TM gap above band 1 of a square photonic crystal of round rods, with plane group p4mm

Light in the plane of an infinite crystal obeys −∇²E = (2πν)² εE, for the field perpendicular to the plane, where ν is 1 over the vacuum wavelength. The cell is spanned by perpendicular vectors of length 1. With centres in fractional coordinates, ε = 12 in a disc of radius 0.31 centred at (1/2, 1/2); and ε = 2 elsewhere. Bound max ν₁(k) and min ν₂(k) over the Brillouin zone.

Bounds, including that on |k|, are rounded outwards (lower ones down, upper ones up). So are the percentages that bound gap/midgap, which come from the printed bounds on ν.

Wave vectors are listed in the reciprocal basis, so exp(2πi G·r) is periodic for integers G = (h, j), and |G|² = h² + j². The discs fill f = π×0.31² ≈ 0.3019 of the cell. So ε has mean 5.019 and Fourier coefficients 10 × f F S, where F = 2J₁(x)/x at x = 2π|G| × radius, and S is the mean of exp(−2πi G·r) over the centres. These are the first few, with each entry calculated from unrounded values:

G | G² | x | F | S | coefficient
(1, 0) | 1 | 1.95 | 0.595 | −1 | −1.797
(1, 1) | 2 | 2.75 | 0.308 | 1 | 0.931
(2, 0) | 4 | 3.90 | −0.013 | 1 | −0.040
(2, 1) | 5 | 4.36 | −0.087 | −1 | 0.262
(2, 2) | 8 | 5.51 | −0.124 | 1 | −0.374
(3, 0) | 9 | 5.84 | −0.104 | −1 | 0.315
(3, 1) | 10 | 6.16 | −0.079 | 1 | −0.238

Write [g] for a function's matrix in the kept plane waves. Ritz's method, with [ε], gives upper bounds. By Cauchy–Schwarz, multiplication by a positive g is at least the operator that is [1/g]⁻¹ on those waves and 0 on the rest. Apply that to g = c − ε, with a constant c > 12. The omitted waves then decouple and see ε = c. So replacing [ε] by c − [1/g]⁻¹ gives lower bounds, so long as each omitted wave has |k + G|² ≥ cν².

For example, at k = (1/2, 0) keep the two waves with |k + G|² = 0.25, the next having 1.25. The better standing wave puts 0.3019 + 0.1797 of its square in the discs, so its Ritz value is ν² ≈ 0.25/(0.4816×12 + 0.5184×2), and ν₁ ≤ 0.192. For ν = 0.181, c ≈ 38.16, and the replacement's larger eigenvalue is c − 1/(0.4816×0.038226 + 0.5184×0.027655) ≈ 7.622, at most |k|²/ν² ≈ 7.631. So ν₁ ≥ 0.181 there.

Symmetry and time reversal leave 1/8 of the zone, a triangle with corners Γ = (0, 0), X = (1/2, 0) and M = (1/2, 1/2). There |k| ≤ 0.7072, so c = (least omitted |G| − 0.7072)²/0.41², rounded down, serves up to ν = 0.41. Where a coarse search puts the edges:

waves | next G² | c | ν₁ at M | ν₂ at X | time
13 | 5 | 13.9 | [0.213, 0.227] | [0.235, 0.266] | 6 ms
45 | 16 | 64.5 | [0.22485, 0.22547] | [0.2622, 0.2639] | 10 ms
137 | 45 | 214 | [0.225336, 0.225435] | [0.26344, 0.26368] | 49 ms
349 | 113 | 585 | [0.225406, 0.225428] | [0.263606, 0.263660] | 0.5 s

With 349 waves, the symmetry points and corners have:

k | vacuum ν² | ν₁ | ν₂
Γ | 0, 1 (×4) | [0.000, 0.001] | [0.384, 0.385]
X | 1/4 (×2) | [0.183, 0.184] | [0.263, 0.264]
M | 1/2 (×4) | [0.225, 0.226] | [0.321, 0.322]

The quadratic form is convex in k. So on a triangle, the top Ritz value in the centre's lowest state is greatest at a corner, and bounds ν₁ from above. Five triangles give ν₁ ≤ 0.2322:

corners | its ν there
Γ, X, (1/4, 1/4) | 0.0287, 0.2140, 0.1525
(1/4, 1/4), X, (1/2, 1/4) | 0.1648, 0.1940, 0.2136
(1/4, 1/4), (1/2, 1/4), (3/8, 3/8) | 0.1610, 0.2151, 0.2084
(3/8, 3/8), (1/2, 1/4), (1/2, 3/8) | 0.2118, 0.2052, 0.2203
(3/8, 3/8), (1/2, 3/8), M | 0.2138, 0.2198, 0.2322

For ν₂, take the lower-bound form, replace it by its tangent in k at the centre, and add a large penalty, of rank one, on its own lowest state there. The least eigenvalue is then at most ν₂², and concave in k, so it's least at a corner. Five triangles give ν₂ ≥ 0.2404:

corners | its ν there
Γ, (1/4, 0), (1/4, 1/4) | 0.3786, 0.3227, 0.3210
(1/4, 0), (3/8, 1/8), (1/4, 1/4) | 0.3214, 0.2885, 0.3263
(1/4, 0), X, (3/8, 1/8) | 0.3190, 0.2435, 0.2894
(1/4, 1/4), X, (1/2, 1/4) | 0.3169, 0.2404, 0.2759
(1/4, 1/4), (1/2, 1/4), M | 0.3079, 0.2784, 0.2986

Now bisect the worst cell repeatedly, each half keeping its parent's bound if that is better.

triangles | max ν₁ ≤ | min ν₂ ≥ | gap/midgap ≥ | time
1 + 1 | 0.2853 | 0.2226 | not proved | 0.1 s
5 + 5 | 0.2322 | 0.2404 | 3.4% | 0.6 s
20 + 20 | 0.2255 | 0.2633 | 15.4% | 2.7 s
20 + 80 | 0.2255 | 0.2636 | 15.5% | 8.3 s

So 0.2255 < ν < 0.2636 has no TM mode. Conversely ν₁ ≥ 0.225406 at M and ν₂ ≤ 0.263660 at X, which encloses both edges and limits the ratio to 15.7%. Before rounding, the cutoff's uncertainty in those two levels makes up nearly all of the enclosures' combined width. Those two Ritz states hold 96% and 61% of their electric energy where ε = 12.

TE modes fill this gap: band 1 runs from 0 at Γ to above 0.321 at M.

With 145 waves and other sizes:

radius | max ν₁ | min ν₂
0.265 | [0.239, 0.240] | [0.292, 0.293]
0.295 | [0.229, 0.230] | [0.272, 0.274]
0.325 | [0.221, 0.222] | [0.254, 0.255]
0.355 | [0.215, 0.216] | [0.236, 0.237]

Raising ε anywhere lowers every frequency, so 0.23 < ν < 0.254 stays free of TM modes even if each radius errs independently by up to 0.015.